Bounds without integrals for a quartic potential on the line

(a) A particle on the line has H = −d²/dx² + V with V = x⁴/2 + x²/2 − 2|x| (ħ²/2m = 1). E₀ is its lowest energy. Enclose E₀ between the extremes of local energies.
(b) As in (a), with V = x⁴/2 + 2x² − 2|x|.
(c) As in (a), with V = x⁴/2 + 9x² − 2|x|.

Bounds are rounded outwards (lower ones down, upper ones up). Gaps and percentages come from the rounded numbers as printed.

(a) The ground state has no node, so work among even states. By symmetry all formulas are written for x > 0.

The positive function φ = exp(−∫W dx) has the local energy U = Hφ/φ = V + W′ − W², and W(0) = 0 keeps it free of a kink. Barta's inequality gives E₀ ≥ inf U. If φ has finite energy, its energy is an average of U, so E₀ ≤ sup U too.

With W = ax², U = (1/2 − a²)x⁴ + x²/2 + (2a − 2)x, and inf U is largest near a = 0.707. For W = 7x²/10,
  W′ = 7x/5 and W² = 49x⁴/100
  U = x⁴/100 + x²/2 − 3x/5
  U + 9/50 = x⁴/100 + x²/2 − 3x/5 + 9/50 = (1/2)(x − 3/5)² + x⁴/100 ≥ 0
so E₀ ≥ −9/50 = −0.18.

The same form can make sup U small instead. For W = 4x²/5,
  W′ = 8x/5 and W² = 16x⁴/25
  U = −7x⁴/50 + x²/2 − 2x/5
  −U = x(x − 1)²(7x/50 + 6/25) + (1/25)x(x − 2)² ≥ 0
so E₀ ≤ 0. Here φ = e^(−4x³/15) decays.

With W = bx² + ax, U = (1/2 − b²)x⁴ − 2abx³ + (1/2 − a²)x² + (2b − 2)x + a, and inf U is largest near a = 0.0798 and b = 0.702. For W = 7x²/10 + 3x/40,
  W′ = 7x/5 + 3/40 and W² = 49x⁴/100 + 21x³/200 + 9x²/1600
  U = x⁴/100 − 21x³/200 + 791x²/1600 − 3x/5 + 3/40
  U + 7/50 = (x − 3/4)²[(1/100)(x − 9/2)² + 17/160] + (9/200)(x − 23/24)² ≥ 0
so E₀ ≥ −7/50 = −0.14.

The same form can make sup U small instead. For W = 5x²/6 − x/60,
  W′ = 5x/3 − 1/60 and W² = 25x⁴/36 − x³/36 + x²/3600
  U = −7x⁴/36 + x³/36 + 1799x²/3600 − x/3 − 1/60
  −3/400 − U = (x − 1)²(7x²/36 + 211x/600 + 11/1200) + 17x³/1800 ≥ 0
so E₀ ≤ −3/400 < −0.007. Here φ = e^(x²/120 − 5x³/18) decays.

So −0.140 ≤ E₀ ≤ −0.007, a gap of 13% of the zero-point energy (1.00). Numerically (uncertified) E₀ ≈ −0.0755. On the same scale the lower bounds −0.180 and −0.140 miss it by 10% and 6.5%, and the upper bounds 0.000 and −0.007 by 7.6% and 6.9%.

(b) With W = ax, U = x⁴/2 + (2 − a²)x² − 2x + a, and inf U is largest near a = 1.03. For W = x,
  W′ = 1 and W² = x²
  U = x⁴/2 + x² − 2x + 1
  U − 1/5 = x⁴/2 + x² − 2x + 4/5 = (x − 2/3)²(x²/2 + 2x/3 + 55/36) + (5/36)(x − 14/15)² ≥ 0
so E₀ ≥ 1/5 = 0.2.

With W = bx² + ax, U = (1/2 − b²)x⁴ − 2abx³ + (2 − a²)x² + (2b − 2)x + a, and inf U is largest near a = 0.766 and b = 0.567. For W = 23x²/40 + 3x/4,
  W′ = 23x/20 + 3/4 and W² = 529x⁴/1600 + 69x³/80 + 9x²/16
  U = 271x⁴/1600 − 69x³/80 + 23x²/16 − 17x/20 + 3/4
  U − 29/50 = (271/1600)(x² − 690x/271 + 1)² + 159x²/216800 + x/80 + 1/1600 ≥ 0
so E₀ ≥ 29/50 = 0.58.

The same form can make sup U small instead. For W = 11x²/15 + 7x/10,
  W′ = 22x/15 + 7/10 and W² = 121x⁴/225 + 77x³/75 + 49x²/100
  U = −17x⁴/450 − 77x³/75 + 151x²/100 − 8x/15 + 7/10
  917/1280 − U = (x − 3/4)²(17x²/450 + 13x/12 + 11/1440) + (31/360)(x − 3/8)² ≥ 0
so E₀ ≤ 917/1280 < 0.717. Here φ = e^(−11x³/45 − 7x²/20) decays.

So 0.580 ≤ E₀ ≤ 0.717, a gap of 12% of the zero-point energy (1.10). Numerically (uncertified) E₀ ≈ 0.6281. On the same scale the lower bounds 0.200 and 0.580 miss it by 39% and 4.4%, and the upper by 8.1%.

(c) With W = ax, U = x⁴/2 + (9 − a²)x² − 2x + a, and inf U is largest near a = 2.63. For W = 5x/2,
  W′ = 5/2 and W² = 25x²/4
  U = x⁴/2 + 11x²/4 − 2x + 5/2
  U − 17/8 = x⁴/2 + 11x²/4 − 2x + 3/8 = (8/3)(x − 3/8)² + x⁴/2 + x²/12 ≥ 0
so E₀ ≥ 17/8 = 2.125.

With W = bx² + ax, U = (1/2 − b²)x⁴ − 2abx³ + (9 − a²)x² + (2b − 2)x + a, and inf U is largest near a = 2.53 and b = 0.349. For W = 7x²/20 + 5x/2,
  W′ = 7x/10 + 5/2 and W² = 49x⁴/400 + 7x³/4 + 25x²/4
  U = 151x⁴/400 − 7x³/4 + 11x²/4 − 13x/10 + 5/2
  U − 231/100 = (x − 2)²[(28/75)(x − 9/28)² + x²/240] + (169/700)(x − 5/13)² ≥ 0
so E₀ ≥ 231/100 = 2.31.

The same form can make sup U small instead. For W = 18x²/25 + 61x/25,
  W′ = 36x/25 + 61/25 and W² = 324x⁴/625 + 2196x³/625 + 3721x²/625
  U = −23x⁴/1250 − 2196x³/625 + 1904x²/625 − 14x/25 + 61/25
  2501/1000 − U = (x − 1/2)²(23x²/1250 + 883x/250 + 33/200) + (79/250)(x − 1/4)² ≥ 0
so E₀ ≤ 2501/1000 = 2.501. Here φ = e^(−6x³/25 − 61x²/50) decays.

So 2.310 ≤ E₀ ≤ 2.501, a gap of 7.7% of the zero-point energy (2.49). Numerically (uncertified) E₀ ≈ 2.3781. On the same scale the lower bounds 2.125 and 2.310 miss it by 10% and 2.7%, and the upper by 4.9%.